Smearing bounds for a quantum plasma of three species

Point charges Z fill space on a rigid background of charge density −3/(4πr_s³), with Coulomb forces, in Hartree units. We bound the ground-state energy per particle, ε, at r_s = 0.03, 0.1, 0.8 and 3.

Species | Fixed share | Z | Mass | Statistics
A | 0.1 | 1 | 1 | Fermi, one flavour
B | 0.6 | 2 | 2 | Fermi, two flavours
C | 0.3 | 5 | 5 | Fermi, four flavours

Bounds are rounded outwards (lower ones down, upper ones up) unless marked ≈ or "about", and each species' trial energy is rounded up. Gaps come from the printed numbers.

Following Lieb and Narnhofer, smear each charge over a radius R, with a share Q(y) of it within yR. By Newton's theorem that lowers the repulsion, and with the self-energies Z²α/R added the electrostatic energy is positive. Here α = (1 + ∫₀¹Q²/y² dy)/2. The background costs ZβR²/(2r_s³) more, with β = ∫₀¹y² dQ. The best R = r_s∛(Zα/β) bounds the potential energy by −cZ^(5/3)/r_s, where c = (3/2)∛(α²β).

(a) The density ∝ (1 + 4y³)(1 − y⁴)/y has Q = (45/62)y² + (36/31)y⁵ − (15/62)y⁶ − (20/31)y⁹, so Q²/y² = (2025/3844)y² + (1620/961)y⁵ − (675/1922)y⁶ + (1296/961)y⁸ − (1440/961)y⁹ + (225/3844)y¹⁰ − (1440/961)y¹² + (300/961)y¹³ + (400/961)y¹⁶. Then 2α = 1 + 675/3844 + 270/961 − 675/13454 + 144/961 − 144/961 + 225/42284 − 1440/12493 + 150/6727 + 400/16337 = 21966192/16353337, and β = 45/124 + 180/217 − 45/248 − 180/341 = 9225/19096. So ∛(α/β) = 1.116 and c ≤ 0.9027.

(b) The density ∝ y(1 + 5y³)(1 − y³) has Q = (7/9)y⁴ + (16/9)y⁷ − (14/9)y¹⁰, so Q²/y² = (49/81)y⁶ + (224/81)y⁹ + (20/27)y¹² − (448/81)y¹⁵ + (196/81)y¹⁸. Then 2α = 1 + 7/81 + 112/405 + 20/351 − 28/81 + 196/1539 = 1484/1235, and β = 14/27 + 112/81 − 35/27 = 49/81. So ∛(α/β) = 0.9977 and c ≤ 0.9033.

(c) The density ∝ y³(1 + y)(1 − y⁶) has Q = (182/163)y⁶ + (156/163)y⁷ − (91/163)y¹² − (84/163)y¹³, so Q²/y² = (33124/26569)y¹⁰ + (56784/26569)y¹¹ + (24336/26569)y¹² − (33124/26569)y¹⁶ − (58968/26569)y¹⁷ − (26208/26569)y¹⁸ + (8281/26569)y²² + (15288/26569)y²³ + (7056/26569)y²⁴. Then 2α = 1 + 33124/292259 + 4732/26569 + 1872/26569 − 33124/451673 − 3276/26569 − 26208/504811 + 8281/611087 + 637/26569 + 7056/664225 = 63045630739/54279802775, and β = 273/326 + 364/489 − 78/163 − 364/815 = 3211/4890. So ∛(α/β) = 0.9599 and c ≤ 0.9076.

The uniform ball has α = β = 3/5 and c = 9/10, the best of these. Here ⟨Z^(5/3)⟩ = 0.1 + 0.6 × 3.1748 + 0.3 × 14.620 = 6.3909, which one radius for all would raise to ∛(⟨Z²⟩²⟨Z⟩) = ∛(10² × 2.8) = 6.5421. Ideal Fermi seas bound the kinetic energy by (0.1 × 0.19022 + 0.6 × 0.19784 + 0.3 × 0.031405)/r_s² ≈ 0.14715/r_s². From above, fermions take the best of a Fermi sea, a polarized one and a polarized determinant of Gaussians on a bcc lattice. The species are either mixed but independent, or apart in neutral domains, and the table has each one's energy per particle.

r_s | 0.03 | 0.1 | 0.8 | 3
ε ≥, uniform balls of one radius | −32.8 | −44.17 | −7.130 | −1.947
ε ≥, (a) | −28.9 | −42.98 | −6.982 | −1.907
ε ≥, (b) | −29.0 | −43.02 | −6.987 | −1.908
ε ≥, (c) | −29.9 | −43.29 | −7.021 | −1.918
ε ≥, uniform balls with R ∝ ∛Z | −28.3 | −42.81 | −6.960 | −1.901
A mixed | 205.1 (sea) | 17.13 (sea) | 0.060 (sea) | −0.044 (crystal)
B mixed | 183.3 (sea) | 8.82 (sea) | −1.319 (crystal) | −0.525 (crystal)
C mixed | −143.3 (crystal) | −71.63 (crystal) | −11.761 (crystal) | −3.334 (crystal)
ε ≤, mixed | 87.5 | −14.48 | −4.313 | −1.319
A apart | 1929.7 (sea) | 169.63 (sea) | 2.020 (sea) | 0.003 (sea)
B apart | 338.3 (sea) | 20.26 (sea) | −1.462 (crystal) | −0.659 (crystal)
C apart | −148.0 (polarized) | −83.69 (crystal) | −14.274 (crystal) | −4.076 (crystal)
ε ≤, apart | 351.6 | 4.02 | −4.957 | −1.617
best gap/(0.9⟨Z^(5/3)⟩/r_s) | 60% | 49% | 28% | 15%

With each species in its own neutral domain, the kinetic bound becomes about 0.39851/r_s², so ε ≥ 251.0 at r_s = 0.03. That exceeds the upper bound, so there they don't separate in that way.